A sum of squares for spinless fermions on a triangle with three tails

The c are fermion operators, and n = c†c. There are N particles. Enclose the lowest eigenvalue E₀ of
  (a) H = −n₁n₂ − n₁n₃ + n₁n₄ − n₂n₃ + n₂n₅ + n₃n₆ − (2c†₁c₂ + 2c†₁c₃ + 2c†₁c₄ + 2c†₂c₃ + 2c†₂c₅ + 2c†₃c₆ + h.c.); N = 2
  (b) H = 2n₁n₂ + 2n₁n₃ + 2n₁n₄ + 2n₂n₃ + 2n₂n₅ + 2n₃n₆ − (c†₁c₂ + c†₁c₃ + c†₁c₄ + c†₂c₃ + c†₂c₅ + c†₃c₆ + h.c.); N = 2

Bounds are rounded outwards (lower ones down, upper ones up). Unless stated otherwise, percentages come from the rounded numbers as printed.

(a) The aim is to write the energy as a constant plus squares A†A, whose means cannot be negative. H is unchanged by complex conjugation and the site permutations (1 2 3)(4 5 6) and (1 2)(4 5). Average the ground state over the group that these generate, and write ≃ between operators that then have equal means. Then H ≃ −12c†₁c₂ − 12c†₁c₄ − 3n₁n₂ + 3n₁n₄. Take
  A₁ = 14c₁ − 3c₂ − 4c₃ − 17c₄ − c₆ + n₅c₂
    A₁†A₁ = 196n₁ + 9n₂ + 16n₃ + 289n₄ + n₆ − 5n₂n₅ − (42c†₁c₂ + 56c†₁c₃ + 238c†₁c₄ + 14c†₁c₆ − 12c†₂c₃ − 51c†₂c₄ − 3c†₂c₆ − 68c†₃c₄ − 4c†₃c₆ − 17c†₄c₆ − 14n₅c†₁c₂ + 4n₅c†₂c₃ + 17n₅c†₂c₄ + n₅c†₂c₆ + h.c.) ≃ 221n₁ + 290n₄ − 172c†₁c₂ − 468c†₁c₄ + 216c†₁c₅ + 34c†₄c₅ − 5n₁n₄ + 20n₄c†₁c₂ − 36n₄c†₁c₅
  A₂ = 5c†₁ + 7c†₂ + 8c†₃ + 3c†₄ + 3c†₅ + 2c†₆ − 3n₆c†₃
    A₂†A₂ = 160 − 25n₁ − 49n₂ − 64n₃ − 9n₄ − 9n₅ − 43n₆ + 39n₃n₆ − (35c†₁c₂ + 40c†₁c₃ + 15c†₁c₄ + 15c†₁c₅ + 10c†₁c₆ + 56c†₂c₃ + 21c†₂c₄ + 21c†₂c₅ + 14c†₂c₆ + 24c†₃c₄ + 24c†₃c₅ + 10c†₃c₆ + 9c†₄c₅ + 6c†₄c₆ + 6c†₅c₆ − 15n₆c†₁c₃ − 21n₆c†₂c₃ − 9n₆c†₃c₄ − 9n₆c†₃c₅ + h.c.) ≃ 160 − 138n₁ − 61n₄ − 262c†₁c₂ − 92c†₁c₄ − 216c†₁c₅ − 42c†₄c₅ + 39n₁n₄ + 72n₄c†₁c₂ + 36n₄c†₁c₅
  A₃ = 8n₁ − 9c†₁c₃ − 7n₁n₃ + 5n₁n₄
    A₃†A₃ = 64n₁ + 81n₃ − 144n₁n₃ + 105n₁n₄ − 70n₁n₃n₄ − (72c†₁c₃ + 45n₄c†₁c₃ + h.c.) ≃ 145n₁ − 144c†₁c₂ − 144n₁n₂ + 105n₁n₄ − 90n₄c†₁c₂ − 70n₁n₂n₄
  (Σn − 2) ≃ −2 + 3n₁ + 3n₄, whose mean is 0
Let W = A₁†A₁ + A₂†A₂ + A₃†A₃ − 76(Σn − 2), and compare it with the energy term by term:
operator | coefficient in W | in 48H
c†₁c₂ | −172 − 262 − 144 = −578 | −576
c†₁c₄ | −468 − 92 = −560 | −576
n₁n₂ | −144 | −144
n₁n₄ | −5 + 39 + 105 = 139 | 144
n₁ | 221 − 138 + 145 − 76·3 = 0 | 0
c†₁c₅ | 216 − 216 = 0 | 0
n₄c†₁c₂ | 20 + 72 − 90 = 2 | 0
n₄ | 290 − 61 − 76·3 = 1 | 0
c†₄c₅ | 34 − 42 = −8 | 0
n₄c†₁c₅ | −36 + 36 = 0 | 0
n₁n₂n₄ | −70 | 0
1 | 160 − 76·(−2) = 312 | 0
So 48H ≃ W − 312 − n₄ + 2c†₁c₂ − 16c†₁c₄ + 8c†₄c₅ + 5n₁n₄ − 2n₄c†₁c₂ + 70n₁n₂n₄. As ⟨W⟩ ≥ 0 and products of n's have means in [0, 1] and the other terms in [−½, ½], E₀ ≥ (−312 − 1 − 1 − 8 − 4 − 1)/48 = −109/16 = −6.8125.

For an upper bound, take the state (unnormalized; a ket lists its sites' occupations, and its own creation operators stand in the order of those sites):
  7|110000⟩ + 6|101000⟩ − 3|100100⟩ + 5|100010⟩ + 3|100001⟩ − |011000⟩ − 6|010100⟩ + 2|010010⟩ − 6|001100⟩ + 3|001010⟩ + 4|000110⟩ + 3|000101⟩ on sites 1, 2, 3, 4, 5 and 6, with ⟨c†₁c₂⟩ = 22/239, ⟨c†₁c₃⟩ = 40/239, ⟨c†₁c₄⟩ = 107/239, ⟨c†₂c₃⟩ = 84/239, ⟨c†₂c₅⟩ = 62/239, ⟨c†₃c₆⟩ = ⟨n₁n₃⟩ = 36/239, ⟨n₁n₂⟩ = 49/239, ⟨n₁n₄⟩ = 9/239, ⟨n₂n₃⟩ = 1/239, ⟨n₂n₅⟩ = 4/239, ⟨n₃n₆⟩ = 0
This gives −4·(22/239) − 4·(40/239) − 4·(107/239) − 4·(84/239) − 4·(62/239) − 4·(36/239) = −1404/239 from the hopping and −49/239 − 36/239 + 9/239 − 1/239 + 4/239 = −73/239 from the interaction. So ⟨H⟩ = −1477/239 ≤ −6.1799.

Hence −6.8125 ≤ E₀ ≤ −6.1799, a gap of 11% of the energy that the trial state gains by hopping (5.874). Numerically (uncertified) E₀ ≈ −6.2587, so the lower bound has 88% of the slack. Of the unrounded lower bound's slack in the ground state, in shares rounded to add up, the squares in turn hold 6%, 13%, 42%, and the leftover terms 39%.

(b) Average as before. Then H ≃ −6c†₁c₂ − 6c†₁c₄ + 6n₁n₂ + 6n₁n₄. Take
  A₁ = 7c₁ − 2c₂ − 4c₃ − 4c₄ − c₅ + 2n₁c₂ + 2n₂c₃ + 2n₃c₁
    A₁†A₁ = 49n₁ + 4n₂ + 16n₃ + 16n₄ + n₅ − 4n₁n₂ + 32n₁n₃ − 12n₂n₃ − (14c†₁c₂ + 28c†₁c₃ + 28c†₁c₄ + 7c†₁c₅ − 8c†₂c₃ − 8c†₂c₄ − 2c†₂c₅ − 16c†₃c₄ − 4c†₃c₅ − 4c†₄c₅ + 8n₁c†₂c₃ + 8n₁c†₂c₄ + 2n₁c†₂c₅ − 14n₂c†₁c₃ + 8n₂c†₃c₄ + 2n₂c†₃c₅ + 4n₃c†₁c₂ + 8n₃c†₁c₄ + 2n₃c†₁c₅ + h.c.) ≃ 69n₁ + 17n₄ − 68c†₁c₂ − 52c†₁c₄ + 42c†₁c₅ + 8c†₄c₅ + 16n₁n₂ + 4n₁c†₂c₃ − 20n₁c†₂c₄ − 20n₁c†₂c₆ − 20n₂c†₁c₄
  A₂ = 4c†₁ + 4c†₂ + 4c†₃ + c†₄ + 2c†₅ + 2c†₆ − 2n₁c†₂ − 2n₁c†₃ − 2n₂c†₁ − 2n₂c†₃ − 2n₃c†₁ − 2n₃c†₂
    A₂†A₂ = 57 − 40n₁ − 40n₂ − 40n₃ − n₄ − 4n₅ − 4n₆ + 32n₁n₂ + 32n₁n₃ + 32n₂n₃ − 24n₁n₂n₃ − (4c†₁c₂ + 4c†₁c₃ + 4c†₁c₄ + 8c†₁c₅ + 8c†₁c₆ + 4c†₂c₃ + 4c†₂c₄ + 8c†₂c₅ + 8c†₂c₆ + 4c†₃c₄ + 8c†₃c₅ + 8c†₃c₆ + 2c†₄c₅ + 2c†₄c₆ + 4c†₅c₆ − 4n₁c†₂c₃ − 2n₁c†₂c₄ − 4n₁c†₂c₅ − 4n₁c†₂c₆ − 2n₁c†₃c₄ − 4n₁c†₃c₅ − 4n₁c†₃c₆ − 4n₂c†₁c₃ − 2n₂c†₁c₄ − 4n₂c†₁c₅ − 4n₂c†₁c₆ − 2n₂c†₃c₄ − 4n₂c†₃c₅ − 4n₂c†₃c₆ − 4n₃c†₁c₂ − 2n₃c†₁c₄ − 4n₃c†₁c₅ − 4n₃c†₁c₆ − 2n₃c†₂c₄ − 4n₃c†₂c₅ − 4n₃c†₂c₆ + h.c.) ≃ 57 − 120n₁ − 9n₄ − 24c†₁c₂ − 40c†₁c₄ − 80c†₁c₅ − 16c†₄c₅ + 96n₁n₂ + 24n₁c†₂c₃ + 40n₁c†₂c₄ + 40n₁c†₂c₆ + 40n₂c†₁c₄ − 24n₁n₂n₃
  A₃ = 2c†₁c₃ + 2c†₂c₃ − 5n₁n₂
    A₃†A₃ = 8n₃ + 25n₁n₂ − 4n₁n₃ − 4n₂n₃ − (10n₁c†₂c₃ + 10n₂c†₁c₃ + 4n₃c†₁c₂ + h.c.) ≃ 8n₁ + 17n₁n₂ − 48n₁c†₂c₃
  (Σn − 2) ≃ −2 + 3n₁ + 3n₄, whose mean is 0
Let W = 6A₁†A₁ + 3A₂†A₂ + 2A₃†A₃ − 25(Σn − 2):
operator | in W | in 80H
c†₁c₂ | 6·(−68) + 3·(−24) = −480 | −480
c†₁c₄ | 6·(−52) + 3·(−40) = −432 | −480
n₁n₂ | 6·16 + 3·96 + 2·17 = 418 | 480
n₁n₄ | 0 | 480
n₁ | 6·69 + 3·(−120) + 2·8 − 25·3 = −5 | 0
c†₁c₅ | 6·42 + 3·(−80) = 12 | 0
n₁c†₂c₃ | 6·4 + 3·24 + 2·(−48) = 0 | 0
n₄ | 6·17 + 3·(−9) − 25·3 = 0 | 0
c†₄c₅ | 6·8 + 3·(−16) = 0 | 0
n₁c†₂c₄ | 6·(−20) + 3·40 = 0 | 0
n₂c†₁c₄ | 6·(−20) + 3·40 = 0 | 0
n₁c†₂c₆ | 6·(−20) + 3·40 = 0 | 0
n₁n₂n₃ | 3·(−24) = −72 | 0
1 | 3·57 − 25·(−2) = 221 | 0
So 80H ≃ W − 221 + 5n₁ − 48c†₁c₄ − 12c†₁c₅ + 62n₁n₂ + 480n₁n₄ + 72n₁n₂n₃. Thus E₀ ≥ (−221 − 24 − 6)/80 = −3.1375.

For an upper bound, take the state:
  2|110000⟩ + 2|101000⟩ − 2|100100⟩ + 3|100010⟩ + 2|100001⟩ − 4|010100⟩ + |010010⟩ − 4|001100⟩ + 2|001010⟩ + 3|000110⟩ + 2|000101⟩ − |000011⟩ on sites 1, 2, 3, 4, 5 and 6, with ⟨c†₁c₂⟩ = 11/76, ⟨c†₁c₃⟩ = ⟨c†₃c₆⟩ = 7/38, ⟨c†₁c₄⟩ = 29/76, ⟨c†₂c₃⟩ = 11/38, ⟨c†₂c₅⟩ = 9/38, ⟨n₁n₂⟩ = ⟨n₁n₃⟩ = ⟨n₁n₄⟩ = 1/19, ⟨n₂n₃⟩ = ⟨n₃n₆⟩ = 0, ⟨n₂n₅⟩ = 1/76
This gives −2·(11/76) − 4·(7/38) − 2·(29/76) − 2·(11/38) − 2·(9/38) = −54/19 from the hopping and 6·(1/19) + 2·(1/76) = 13/38 from the interaction. So ⟨H⟩ = −5/2 = −2.5.

Hence −3.1375 ≤ E₀ ≤ −2.5, a gap of 22% of the energy that the trial state gains by hopping (2.842). Numerically E₀ ≈ −2.5541, so the lower bound has 92% of the slack. The squares hold 21%, 6%, 9%, and the leftover terms 64%.